A quadrilateral in the magnetic field B = 1

The vertices are (0, 0), (7, 7), (3, 7) and (0, 3). Bound the lowest eigenvalue λ₁ of the continuum (−i∇ − A)², with curl A = B and hard walls.

Bounds, including that on |A|, are rounded outwards (lower ones down, upper ones up). Percentages come from the printed bounds.

The flux is 1×18.5/2π = 2.94 quanta. Take A = B(0.3x − 0.5y + 1.4, 0.5x − 0.3y).

corner | A/B | squared
(0, 0) | (1.4, 0) | 1.96
(7, 7) | (0, 1.4) | 1.96
(3, 7) | (−1.2, −0.6) | 1.8
(0, 3) | (−0.1, −0.9) | 0.82

So |A| ≤ 1.4B, and by the triangle inequality no √λₙ moves faster than 1.4 per unit of B. If the bound so carried for level n exceeds Ritz value n − 1, Lehmann–Goerisch restores tight lower bounds below n. Each step thus spends at least one level. At B = 0, where Lehmann–Goerisch starts the chain from Liu's bound on a higher level, 1.7690 ≤ λ₁ ≤ 1.7691. Each row carries one bound to the next field, checks it against the Ritz value below it, and encloses λ₁ there.

at the old B | new B | carried bound | Ritz | λ₁
λ₁₆ ≥ 14.91 | 0.08 | (√14.91 − 0.112)² ≥ 14.05 | λ₁₅ ≤ 13.76 | 1.770 to 1.771
λ₁₄ ≥ 13.41 | 0.13 | (√13.41 − 0.07)² ≥ 12.90 | λ₁₃ ≤ 12.67 | 1.772 to 1.773
λ₁₃ ≥ 12.58 | 0.22 | (√12.58 − 0.126)² ≥ 11.70 | λ₁₂ ≤ 11.60 | 1.777 to 1.778
λ₁₂ ≥ 11.49 | 0.27 | (√11.49 − 0.07)² ≥ 11.02 | λ₁₁ ≤ 10.83 | 1.782 to 1.783
λ₁₁ ≥ 10.76 | 0.38 | (√10.76 − 0.154)² ≥ 9.773 | λ₁₀ ≤ 9.699 | 1.794 to 1.795
λ₁₀ ≥ 9.647 | 0.44 | (√9.647 − 0.084)² ≥ 9.132 | λ₉ ≤ 9.021 | 1.803 to 1.804
λ₉ ≥ 8.970 | 0.54 | (√8.970 − 0.14)² ≥ 8.151 | λ₈ ≤ 8.043 | 1.821 to 1.822
λ₈ ≥ 8.031 | 0.6 | (√8.031 − 0.084)² ≥ 7.561 | λ₇ ≤ 7.478 | 1.833 to 1.834
λ₇ ≥ 7.458 | 0.71 | (√7.458 − 0.154)² ≥ 6.640 | λ₆ ≤ 6.579 | 1.858 to 1.859
λ₆ ≥ 6.566 | 0.79 | (√6.566 − 0.112)² ≥ 6.004 | λ₅ ≤ 5.957 | 1.879 to 1.880
λ₅ ≥ 5.935 | 0.98 | (√5.935 − 0.266)² ≥ 4.709 | λ₄ ≤ 4.639 | 1.938 to 1.939
λ₄ ≥ 4.628 | 1 | (√4.628 − 0.028)² ≥ 4.508 | λ₃ ≤ 3.502 | 1.94538 to 1.94543

After 12 steps with 481 quintic functions (2.5 s), 1.94538 ≤ λ₁ ≤ 1.94543, a width of 0.028% of the magnetic shift, which is about 1.94543 − 1.7690 = 0.17643. Also 2.603 ≤ λ₂ ≤ 2.605 and 3.500 ≤ λ₃ ≤ 3.502. The Landau bound λ₁ ≥ B reaches 51% of λ₁, and the diamagnetic bound, which is the field-free 1.7690, reaches 91%. Uncertified, the field-free state has the position covariance C ≈ [0.7007, 0.5229; 0.5229, 0.7826], so its shift B² det C/tr C ≈ 0.185 in the best linear gauge is 1.05 times the true one.